A Landau-level droplet of four spin-polarized fermions at L = 15 with Gaussian repulsion: bounds from smaller clusters

Four spin-polarized fermions in the plane are restricted to one Landau level, with orbitals of angular momentum 0, 1, 2, … and total angular momentum L = 15, which leaves 18 states. A pair of relative angular momentum m (odd) has the energy V_m = (9/10)^m, as for a Gaussian potential in the lowest level. Bound the least interaction energy E.

Bounds are rounded outwards (lower ones down, upper ones up), the certificate's constant down, and the first term of each S(x) up. Gaps come from the printed numbers.

The energy is Σ V_m n_m, where n_m ≥ 0 is the mean number of pairs with that m, so conditions on the n_m bound it from below. The m of the 6 pairs sum to 4/2 times the part of L that isn't in the centre of mass, so Σ m n_m ≤ 4·15/2 = 30, a mean m ≤ 5. The optimum, on the convex hull of V_m, is n₅ = 6, with V₅ ≈ 0.5905, so E ≥ 6·0.5905 → 3.54.

The guiding-centre structure factor at wave number √x is a mean square. Averaged over directions, that says S(x) = 2 exp(x/2) + Σ n_m L_m(x) ≥ 0, with Laguerre's L_m. With the first term rounded up, that optimum has S(0.7) ≈ 2.84 + 6·(−0.573) ≈ −0.6. Imposing it at 19 points up to x = 5 gives 3.58, at n₁ ≈ 0.520, n₅ ≈ 4.44 and n₇ ≈ 1.04 (rounded afterwards). The rounded certificate is V_m ≥ 0.9374 − 0.061 m + 0.074 L_m(0.7) for m = 1, 3, …, 15, so E ≥ 6·0.9374 − 0.061·30 − 0.074·2.84 ≥ 3.58.

Clusters give another bound. Let e_k(M) be the least energy of k particles with angular momentum M. Any k of the four have the same energy per pair as the whole, and a mean internal M ≤ 15(k − 1)/3, so the lower convex hull of e_k over all M ≤ 15 bounds that energy. Only M near the mean are listed, but the hull also takes in the others, bounded by diagonalization or by the hull for k − 1.
k = 3, mean M ≤ 10: for M = 5 to 15, e₃ ≥ 2.3457, 2.2052, 2.1501, 2.0288, 1.8906, 1.8762, 1.7532, 1.6209, 1.6209, 1.5152, 1.3897. The hull rests on M = 9 and 12, so E ≥ (6/3)·[(2/3)·1.8906 + (1/3)·1.6209] ≥ 3.60.

From above, the best single configuration, in the orbitals 0, 4, 5, 6, has n₁, n₃, …, n₁₅ ≈ 1.26, 2.13, 0.72, 0.57, 0.86, 0.45, 0, 0 and, from all its unrounded n_m, E ≤ 3.87. Diagonalization gives 0.95, 1.93, 0.83, 1.07, 0.89, 0.30, 0.02, 0 and E ≤ 3.72.
bound | largest matrix | E ≥ | gap/3.72 | time
pairs | 1 | 3.54 | 4.8% | –
pairs and S(x) | 1 | 3.58 | 3.8% | 2 ms
k = 3 | 19 | 3.60 | 3.2% | 20 ms

For L = 12 to 17, the best of these methods, rerun at each L, put E in [3.99, 4.07], [3.85, 3.93], [3.72, 3.79], [3.60, 3.72], [3.48, 3.59], [3.36, 3.47]. So it falls strictly on reaching L = 13, 14, 16 and 17, where the lowest state can't be a centre-of-mass excitation.